Local energies of the spin-(1, ½) XXZ chain with a field along z

Each cell n ∈ ℤ has spins aₙ and bₙ of lengths 1 and ½ (ħ = 1), and

H = Σₙ [aˣₙbˣₙ + aʸₙbʸₙ + bˣₙaˣₙ₊₁ + bʸₙaʸₙ₊₁ + 1.5 (aᶻₙbᶻₙ + bᶻₙaᶻₙ₊₁) − aᶻₙ − bᶻₙ].

Bound the ground-state energy per cell, e, by Barta's inequality with Jastrow functions.

Bounds are rounded outwards (lower ones down, upper ones and ⟨H⟩ up), but a fraction's decimal after ≈ is rounded to the nearest. Gaps come from the printed bounds.

Turning every aₙ by π about z leaves no positive off-diagonal element. The ground state is then nonnegative, so for any ψ > 0, e is an average of the local energy Hψ/ψ per cell over configurations, and at least its minimum. For spins of length s and z component m, put ψ = φ Π √binomial(2s, s + m). A step from m to m ± 1 then contributes s ∓ m in place of a square root. A pattern lists the sites in the order a₁, b₁, a₂, … and repeats. In patterns, +, 0 and − are m = 1, 0 and −1.

For φ = 1 the local energy is 0 on +↑, −4 on +↓, −1.5 on 0↑, −0.5 on 0↓, −3 on −↑ and −2.25 on +↓0↓, and a search of all patterns finds nothing lower than −4.

For φ = Πₙ u^(bᶻₙ) v^((aᶻₙ)²), lowering aᶻₙ and raising bᶻₙ multiplies φ by u v^(−2aᶻₙ + 1); lowering bᶻₙ and raising aᶻₙ₊₁, by u⁻¹ v^(2aᶻₙ₊₁ + 1) (with the values before the move).

pattern | local energy | at u = 3/4, v = 5/3
+↑ | 0 | 0.0000
+↓ | −2 − 2uv⁻¹ | −2.9000
0↑ | −0.5 − u⁻¹v | −2.7222
0↓ | 0.5 − uv | −0.7500
−↑ | −1 − 2u⁻¹v⁻¹ | −2.6000
0↑−↑ | −0.75 − u⁻¹v⁻¹ − 0.5u⁻¹v | −2.6611

Each piece of the local energy depends on at most two consecutive spins, so a configuration is a path through overlapping words, and the lowest is a cycle. The table shows a few, including the lowest from a search of them all, the pattern +↓, so e ≥ −2.9.

For φ = Πₙ u^(bᶻₙ) v^(2 (aᶻₙbᶻₙ + bᶻₙaᶻₙ₊₁)), lowering aᶻₙ and raising bᶻₙ multiplies φ by u v^(−2bᶻₙ₋₁ + 2aᶻₙ + 2aᶻₙ₊₁ − 1); lowering bᶻₙ and raising aᶻₙ₊₁, by u⁻¹ v^(−2aᶻₙ − 2aᶻₙ₊₁ + 2bᶻₙ₊₁ − 1).

pattern | local energy | at u = 3/5, v = 3/4
+↑ | 0 | 0.0000
+↓ | −2 − 2uv⁴ | −2.3797
0↑ | −0.5 − u⁻¹ | −2.1667
0↓ | 0.5 − u | −0.1000
+↑0↓ | −0.5 − 0.25u⁻¹v⁻⁴ − 0.75u | −2.2669
+↑−↑+↓ | −1 − (2/3)(u⁻¹ + uv²) | −2.3361

With words of four spins, the search finds no cycle below the pattern +↓, so e ≥ −1523/640 ≈ −2.3797.

A matrix-product state of bond dimension 16 gives e ≤ −2.32214. Each row below optimizes one factor for every product of z components of its type, but for the conserved total, whose factor affects only ⟨H⟩ and is tuned for that. Distances count places in the order above. The factors printed above were simplified, so a row of the same type can do better. A gap is the distance to −2.32214 as a fraction of |e| ≈ 2.32214.

products | factors | e ≥ | gap | some lowest patterns | ⟨H⟩ in ψ | time without ⟨H⟩
one site | 2 | −2.851 | 23% | +↓, 0↑, −↑ | −1.297 | 0.01 s
pairs, distance ≤ 1 | 4 | −2.349 | 1.2% | +↓, 0↑, +↑0↓ | −1.962 | 0.01 s
pairs, distance ≤ 2 | 6 | −2.348 | 1.1% | +↓, 0↑, +↑0↓ | −1.981 | 0.01 s
pairs, distance ≤ 3 | 8 | −2.340 | 0.77% | +↓, 0↑, +↑0↓+↓ | −1.995 | 0.05 s
pairs, distance ≤ 4 | 10 | −2.340 | 0.77% | +↓, 0↑, +↑0↓+↓ | −2.005 | 0.1 s
degree ≤ 4, distance ≤ 1 | 6 | −2.349 | 1.2% | +↓, 0↑, +↑0↓ | −1.949 | 0.01 s
degree ≤ 4, distance ≤ 2 | 16 | −2.348 | 1.1% | +↓, 0↑, +↑0↓ | −2.142 | 0.1 s

So local energies and that state give −2.340 ≤ e ≤ −2.32214. The lower bound comes from the optimized factors of the row “pairs, distance ≤ 4”, by a separate certificate that is not printed. For comparison, locally translation-invariant density matrices on seven spins give e ≥ −2.32248 (1 s), a gap of 0.00034, which is 53 times narrower than the 0.01786 of local energies. Altogether, with those density matrices, −2.32248 ≤ e ≤ −2.32214.